Ground-state conditions on ⟨Z⟩ for the spin-1/2 XXZ model in a field on the anisotropic honeycomb lattice, J = (1, 0.6), Δ = 1.5, h = 2.5

Spins 1/2 with Pauli matrices X, Y, Z sit on the infinite anisotropic honeycomb lattice. Its 2D cell has two sites (A1, A2), and A2(−1,0) is A2 shifted by (−1,0) cells. Each cell's three bonds form two symmetry classes:
class 1, J₁ = 1: A1–A2, A1–A2(−1,0) (making chains)
class 2, J₂ = 0.6: A1–A2(0,−1) (making dimers)
H = Σ J (XᵢXⱼ + YᵢYⱼ + Δ ZᵢZⱼ) − h Σ Zᵢ counts each bond once, with Δ = 1.5 and h = 2.5. Bound m, the mean of ⟨Z⟩ over the sites, from both sides, for every periodic state that has the least energy per site, e.

Bounds and ranges are rounded outwards (lower ends down, upper ends up), and a tiny safety margin can shift even round values. Widths and percentages come from the printed numbers.

Let t₁, t₂ be the means of ⟨XX + YY⟩ over each class, z₁, z₂ those of ⟨ZZ⟩ over each class and m that of ⟨Z⟩ over the sites. Then e = t₁ + 0.3 t₂ + 1.5 z₁ + 0.45 z₂ − 2.5 m. Averaged over spin rotations about z, a bond has ⟨XX⟩ = ⟨YY⟩ = t/2. A ground state is stationary, ⟨[H, O]⟩ = 0 for any local O. It is also stable, ⟨P†[H, P]⟩ ≥ 0, as no local operator P can lower its energy (Bratteli–Kishimoto–Robinson). Both conditions are linear in the state, so they survive averaging over symmetries.

Call A1 site 0 and its neighbours A2, A2(−1,0), A2(0,−1) sites 1 to 3. Then
  [H, X₀]/2i = −2.5 Y₀ + 1.5 Y₀Z₁ + 1.5 Y₀Z₂ + 0.9 Y₀Z₃ − Z₀Y₁ − Z₀Y₂ − 0.6 Z₀Y₃
  [H, Y₀]/2i = 2.5 X₀ − 1.5 X₀Z₁ − 1.5 X₀Z₂ − 0.9 X₀Z₃ + Z₀X₁ + Z₀X₂ + 0.6 Z₀X₃
For P = aX₀ + ibY₀, stability reads a²(2.5 m − 3z₁ − 0.9 z₂ − t₁ − 0.3 t₂) + 2ab(−2.5 + 3.9 m) + b²(2.5 m − 3z₁ − 0.9 z₂ − t₁ − 0.3 t₂) ≥ 0 for all real a and b. In particular a = ±b gives 12.8 m − 6z₁ − 1.8 z₂ − 2t₁ − 0.6 t₂ − 5 ≥ 0 and −2.8 m − 6z₁ − 1.8 z₂ − 2t₁ − 0.6 t₂ + 5 ≥ 0.

Any state bounds e from above. These repeat a unit along the given cell vectors, perhaps with commuting or disjoint gates on top, so that interval arithmetic can evaluate them on the infinite lattice.
optimized unit | repeated by | e ≤
two unentangled spins | (1,0) (0,1) | −1.95 + 10⁻⁶
two spins with 3 commuting gates exp(−iθSᶻSᶻ), one a bond, in local axes | (1,0) (0,1) | −2.3607
one 16-site cluster | (3,−2) (1,2) | −2.3223
one 14-site cluster joined by three 4-site and one 2-site gate | (3,1) (1,−2) | −2.4657

The matrix ⟨P†Q⟩ over any list of operators is positive semidefinite in every state. A ground state averaged over symmetries keeps its energy, so entries can be equated under translations and 4 point operations, and many vanish or coincide by spin symmetries and time reversal. Optimizing over the remaining entries, or moments, is a semidefinite program, whose dual certificate is verified in interval arithmetic. The list is centred on A1, with 1 included, and reach is the sum of an operator's sites' distances from the centre, in bonds. This positivity uses X, Y, Z to reach 5 (138); H's own bond strings to reach 5 (63); other Pauli strings on bonds to reach 3 (54); products of spins two steps apart to reach 2 (81). Stability uses X, Y, Z to reach 3 (57); bond strings to reach 1 (27). The equations come from those short products O of two listed operators whose commutator needs no new moment. Each row minimizes and maximizes m, and also e where no trial energy is assumed.
row | constraints | moments | equations | m | width, of the possible 2 | e | seconds for m
1 | positivity, and e at most the unentangled state's | 1198 | 0 | −0.136 to 0.611 | 37% | ≥ −2.6301 | 2
2 | positivity, and e at most the best trial state's | 1198 | 0 | −0.008 to 0.386 | 20% | ≥ −2.6301 | 2
3 | positivity and stationarity, with no trial state | 1198 | 31 | −1.000 to 1.000 | 100% | −2.6281 to 4.4501 | 2
4 | row 3, and stability for P on one site | 1198 | 31 | −0.142 to 0.759 | 45% | −2.6281 to −0.8012 | 2
5 | row 3, and stability for sums of one-site operators | 1198 | 31 | −0.130 to 0.657 | 39% | −2.6281 to −0.8862 | 2
6 | row 5, with bond strings in those sums | 1370 | 55 | −0.061 to 0.509 | 29% | −2.6281 to −1.5699 | 3
7 | row 6 without stationarity | 1370 | 0 | −0.073 to 0.513 | 29% | −2.6301 to −1.5543 | 3
8 | row 6, and e at most the best trial state's | 1370 | 55 | −0.004 to 0.376 | 19% | ≥ −2.6281 | 4
9 | row 8 with longer lists | 3573 | 132 | 0.013 to 0.360 | 17% | ≥ −2.5850 | 31

Row 9 takes X, Y, Z to reach 6 (192); H's own bond strings to reach 7 (108); other Pauli strings on bonds to reach 5 (126); three-spin products to reach 2 (81) for positivity and X, Y, Z to reach 4 (93) for stability. The trial energy alone (row 2) leaves a window of 0.394, stability and stationarity alone (row 6) leave 0.57, and together (row 8) they leave 0.38. With no wavefunction at all, the conditions prove e ≤ −1.5699, which is weaker than even the unentangled state.

The rows' certificates aren't printed. Row 9 gives the best lower bound on e, and a trial state the best upper one. So −2.5850 ≤ e ≤ −2.4657, which is 0.5157 to 0.6350 below the unentangled state's −1.95. Diagonalizing 16 sites with periods (3,−2) (1,2) gives an uncertified −2.5191.
The result is 0.013 ≤ m ≤ 0.360, from row 9. The unentangled state has 0.000, which is ruled out, and the best trial state has 0.226. Row 8 also bounds other symmetry-averaged means:
mean | proved range
t₁ | −1.225 to −0.645
t₂ | −1.091 to 0.141
z₁ | −0.840 to −0.185
XX on A1–A1(1,0) (2 steps apart) | −0.048 to 0.394
XX on A1–A1(0,1) (2 steps apart) | −0.112 to 0.380
XX on A1–A2(1,−1) (3 steps apart) | −0.433 to 0.213

At other fields, row 6 needs no trial state to give:
h | m | e | width of e's range, relative to its lower end
1 | −0.185 to 0.376 | −2.4910 to −1.1427 | 54%
1.5 | −0.136 to 0.418 | −2.5155 to −1.2490 | 50%
2 | −0.094 to 0.462 | −2.5588 to −1.3946 | 45%
3 | −0.036 to 0.561 | −2.7310 to −1.7541 | 36%
3.5 | −0.014 to 0.618 | −2.8716 to −1.9657 | 32%
4.5 | 0.144 to 0.766 | −3.2470 to −2.6053 | 20%